Making a bootstrap see the offset charge of a loop of three Josephson junctions

Superconducting islands 1 and 2 and the ground, 0, are joined by the junctions 1–0, 1–2 (area 0.5) and 2–0. A junction of the default area, 1, has capacitance C and Josephson energy 0.25, in units of e²/2C. A further capacitance C joins each of 1–0 and 2–0. H = 4(n − g)ᵀc⁻¹(n − g) + V, where c is the capacitance matrix in units of C, nⱼ = −i ∂/∂φⱼ counts Cooper pairs, with no cut-off, the offset charges are g = (0.1, 0.5), and
  V = −0.25 cos φ₁ − 0.25 cos φ₂ − 0.125 cos(φ₁ − φ₂).
Bound the ground energy E₀.

Bounds, including those on the charging energy, ε and the shift, are rounded outwards (lower ones down, upper ones up). Gaps and percentages come from the printed numbers.

Here c = [2.5, −0.5; −0.5, 2.5], so the charging energy at g = 0 is (5n₁² + 2n₁n₂ + 5n₂²)/3. With the offsets it is (25n₁² + 10n₁n₂ + 25n₂² − 10n₁ − 26n₂ + 7)/15. With uⱼ = exp(iφⱼ), n − g has the same commutators as n, so squares alone can't prove more than the ground energy at g = 0. But charges are integers, which makes each of these products P nonnegative:
  n₁(n₁ − 1), n₂(n₂ − 1), (n₁ + n₂)(n₁ + n₂ − 1), (n₁ − n₂)(n₁ − n₂ + 1)

Subtracting
  0.1n₁(n₁ − 1) + 1.3n₂(n₂ − 1)
leaves the charging energy (47n₁² + 20n₁n₂ + 11n₂² − 17n₁ − 13n₂ + 14)/30, which is at least 0.3327 for all real n. Its offset can only raise the energy, so E₀ ≥ 0.3327 + min ε, where ε is the local energy of any exp F under (47n₁² + 20n₁n₂ + 11n₂²)/30 + V. Take
  F = 0.13 cos φ₁ + 0.47 cos φ₂ + 0.11 cos(φ₁ − φ₂)
  ∂₁F = −0.13 sin φ₁ − 0.11 sin(φ₁ − φ₂)
  ∂₂F = −0.47 sin φ₂ + 0.11 sin(φ₁ − φ₂)
  ε = (−36840 − 28834 cos φ₁ − 57182 cos φ₂ + 7943 cos 2φ₁ + 12220 cos(φ₁ + φ₂) − 3620 cos(φ₁ − φ₂) + 24299 cos 2φ₂ + 10582 cos(2φ₁ − φ₂) + 1034 cos(φ₁ − 2φ₂) + 4598 cos(2φ₁ − 2φ₂))/600000
A sum of squares proves ε ≥ −0.18, so E₀ ≥ 0.1527. On the charge states (−1, 1), (0, 0), (0, 1), (1, 0), (1, 1),
  H = [31/15, −0.0625, −0.125, 0, 0; −0.0625, 7/15, −0.125, −0.125, 0; −0.125, −0.125, 0.4, −0.0625, −0.125; 0, −0.125, −0.0625, 22/15, −0.125; 0, 0, −0.125, −0.125, 31/15],
and the vector (0.1, 0.77, 1, 0.14, 0.08) gives E₀ ≤ 0.2732.

Level L imposes ⟨O†O⟩ ≥ 0 on products of up to L of V's exponentials, or up to L − 1 and one charge, and ⟨O†PO⟩ ≥ 0 on products of up to L − 1. The duals are checked exactly. The gap is the distance to the best upper bound, relative to the shift E₀(g) − E₀(0) ≈ 0.307.

L | free moments | lower bound without P | with P | gap | seconds
1 | 20 | −0.085 | 0.170 | 0.31 | 0.03
2 | 98 | −0.04344 | 0.26303 | 0.0024 | 0.3
3 | 248 | −0.0431716 | 0.2637642 | 1.2×10⁻⁵ | 7

A trial state with all |nⱼ| ≤ 15 gives E₀ ≤ 0.2637680. At g = 0, the last bound without P and a similar trial state put E₀(0) in [−0.0431716, −0.0431705], so the shift lies in [0.3069347, 0.3069396]. At level 2 the heaviest term with P is about 1.2 O†PO, with P = n₂(n₂ − 1) and O ≈ 1 + 0.1u₁, rounded to tenths and without any smaller terms.

kept at level 2 (selected cases) | lower bound | part of the full gain
no P | −0.0435 | 0%
only ⟨P⟩ ≥ 0 | 0.2230 | 86.9%
only single islands' P | 0.2579 | 98.3%
only P = n₁(n₁ − 1) | −0.0284 | 4.9%
only P = n₂(n₂ − 1) | 0.2457 | 94.4%
only P = (n₁ + n₂)(n₁ + n₂ − 1) | 0.1024 | 47.6%
everything | 0.2630 | 100%

The last optimum without P has ⟨n⟩ = g, and its least ⟨P⟩ is ⟨n₂(n₂ − 1)⟩ = −0.24, which no integer charge allows.

As the first offset varies:

g₁ | E₀, from level 2 and a trial state
0 | [0.25190, 0.25244]
0.2 | [0.2969, 0.2980]
0.3 | [0.3524, 0.3542]
0.4 | [0.4220, 0.4247]